Two electrons in CH₂⁶⁺, with neighbouring nuclei 0.4 bohr apart

Nuclei of charges 1, 6 and 1 are fixed in that order on a line, 0.4 bohr apart. In atomic units and in the continuum, an electron has h = −∇²/2 − Σ Zₖ/rₖ. Bound the lowest level E of H = h₁ + h₂ + 1/r₁₂.

Final and intermediate bounds are rounded outwards (lower ones down, upper ones up). Gaps come from the printed bounds.

1. The united atom. Sharing the kinetic energy and the repulsion as 1/8, 3/4, 1/8 makes H an average of ions of charge 8. Their bare ground state has ⟨r₁₂⟩ = 35/128, so Bazley's projection gives E ≥ −64 + min(128/35, 24) = −2112/35 ≥ −60.35.

2. The two lowest levels e₁ and e₂ of h. With K = (κ² − ∇²)/2, each 1/rₖ is K/κ on e^(−κrₖ) and at most K/(2κ) on its K-orthogonal complement (Coulomb Sturmians). In K's inner product their normalized overlap is S = (1 + κd)e^(−κd) at distance d. So h's nth level is at least −κ²/2 if Σ Zₖ + λₙ ≤ 2κ, where λₙ is the nth largest eigenvalue of SₖₗZₗ.
At κ = 7.07, S is at most 0.2264 (d = 0.4) and 0.0233 (d = 0.8), and λ₁ is at most the largest row sum with the weights 0.27, 1, 0.27:
nuclei 1 and 3: 1 + (6·0.2264 + 0.27·0.0233)/0.27 ≤ 6.055
nucleus 2: 6 + 0.54·0.2264 ≤ 6.123
As 8 + 6.123 ≤ 2·7.07, e₁ ≥ −7.07²/2 ≥ −25.00.
At κ = 4.57, S, rounded up by less than 0.001, is 0.455 and 0.121, and by interlacing λ₂ is at most the largest absolute row sum after removing nucleus 2:
nuclei 1 and 3: 1 + 0.121 = 1.121
As 8 + 1.121 ≤ 2·4.57, e₂ ≥ −10.45. Without repulsion, E ≥ −2·25.00 = −50.

3. Projecting on the unknown orbital. With Δ = e₂ − e₁, the dipole sum rule limits each coordinate's variance in h's ground state to 1/(2Δ), so ⟨r₁₂⟩ ≤ √(3/Δ) for two electrons in it. Bazley's bound 2e₁ + min(√(Δ/3), Δ) rises with both levels, so their lower bounds may stand in.
E ≥ −2·25.00 + min(√(14.55/3), 14.55) ≥ −47.80.

4. A trial state. Put both electrons in e^(−s) at nucleus 2, with s = 5.8r. Its kinetic energy is (1/2)·5.8², its self-repulsion is (5/8)·5.8, and its potential is 5.8·v(s), with v = 1/s − (1/s + 1)e^(−2s).
Charge 6 at the centre: v = 1.
Charge 2 at distance 0.4: s = 2.32 and v ≥ 0.41721.
So E ≤ 5.8² − 11.6·(6 + 2·0.41721) + (5/8)·5.8 ≤ −42.01.

Result: −47.80 ≤ E ≤ −42.01. Relative to the trial state's total binding, 42.01, the gaps are 43.7% (united atom), 19.0% (no repulsion) and 13.8% (sum rule). A Gaussian basis gives e₁ ≈ −22.90 and e₂ ≈ −8.36 (uncertified), with which step 3 would give −43.60. Every triplet lies above −25.00 − 10.45 = −35.45, so at least 6.56 above E.

Second case. Nuclei of charges 1, 6 and 1 are fixed in that order on a line, 1.1 bohr apart.

1. The united atom. As in the last case.

2. The two lowest levels e₁ and e₂ of h.
At κ = 7.01, S is at most 0.0040 (d = 1.1) and 0.0001 (d = 2.2), and λ₁ is at most the largest row sum with the weights 0.01, 1, 0.01:
nuclei 1 and 3: 1 + (6·0.0040 + 0.01·0.0001)/0.01 ≤ 3.401
nucleus 2: 6 + 0.02·0.0040 ≤ 6.001
As 8 + 6.001 ≤ 2·7.01, e₁ ≥ −7.01²/2 ≥ −24.58.
At κ = 4.51, S, rounded up by less than 0.001, is 0.042 and 0.001, and by interlacing λ₂ is at most the largest absolute row sum after removing nucleus 2:
nuclei 1 and 3: 1 + 0.001 = 1.001
As 8 + 1.001 ≤ 2·4.51, e₂ ≥ −10.18. Without repulsion, E ≥ −2·24.58 = −49.16.

3. Projecting on the unknown orbital.
E ≥ −2·24.58 + min(√(14.4/3), 14.4) ≥ −46.97.

4. A trial state. Put both electrons in e^(−s) at nucleus 2, with s = 5.7r. Its kinetic energy is (1/2)·5.7², its self-repulsion is (5/8)·5.7, and its potential is 5.7·v(s), with v = 1/s − (1/s + 1)e^(−2s).
Charge 6 at the centre: v = 1.
Charge 2 at distance 1.1: s = 6.27 and v ≥ 0.15948.
So E ≤ 5.7² − 11.4·(6 + 2·0.15948) + (5/8)·5.7 ≤ −35.98.

Result: −46.97 ≤ E ≤ −35.98. Relative to the trial state's total binding, 35.98, the gaps are 67.7% (united atom), 36.6% (no repulsion) and 30.5% (sum rule). A Gaussian basis gives e₁ ≈ −19.82 and e₂ ≈ −6.66 (uncertified), with which step 3 would give −37.55. Every triplet lies above −24.58 − 10.18 = −34.76, so at least 1.22 above E.

Third case. Nuclei of charges 1, 6 and 1 are fixed in that order on a line, 1.4 bohr apart.

1. The united atom. As in the last case.

2. The two lowest levels e₁ and e₂ of h.
At κ = 7.01, S is at most 0.0006 (d = 1.4) and 0.0001 (d = 2.8), and λ₁ is at most the largest row sum with the weights 0.01, 1, 0.01:
nuclei 1 and 3: 1 + (6·0.0006 + 0.01·0.0001)/0.01 ≤ 1.361
nucleus 2: 6 + 0.02·0.0006 ≤ 6.001
As 8 + 6.001 ≤ 2·7.01, e₁ ≥ −7.01²/2 ≥ −24.58.
At κ = 4.51, S, rounded up by less than 0.001, is 0.014 and 0.001, and by interlacing λ₂ is at most the largest absolute row sum after removing nucleus 2:
nuclei 1 and 3: 1 + 0.001 = 1.001
As 8 + 1.001 ≤ 2·4.51, e₂ ≥ −10.18. Without repulsion, E ≥ −2·24.58 = −49.16.

3. Projecting on the unknown orbital. As in the last case.

4. A trial state. Put both electrons in e^(−s) at nucleus 2, with s = 5.7r. Its kinetic energy is (1/2)·5.7², its self-repulsion is (5/8)·5.7, and its potential is 5.7·v(s), with v = 1/s − (1/s + 1)e^(−2s).
Charge 6 at the centre: v = 1.
Charge 2 at distance 1.4: s = 7.98 and v ≥ 0.12531.
So E ≤ 5.7² − 11.4·(6 + 2·0.12531) + (5/8)·5.7 ≤ −35.20.

Result: −46.97 ≤ E ≤ −35.20. Relative to the trial state's total binding, 35.20, the gaps are 71.4% (united atom), 39.7% (no repulsion) and 33.4% (sum rule). A Gaussian basis gives e₁ ≈ −19.43 and e₂ ≈ −6.16 (uncertified), with which step 3 would give −36.76. Every triplet lies above −24.58 − 10.18 = −34.76, so at least 0.44 above E.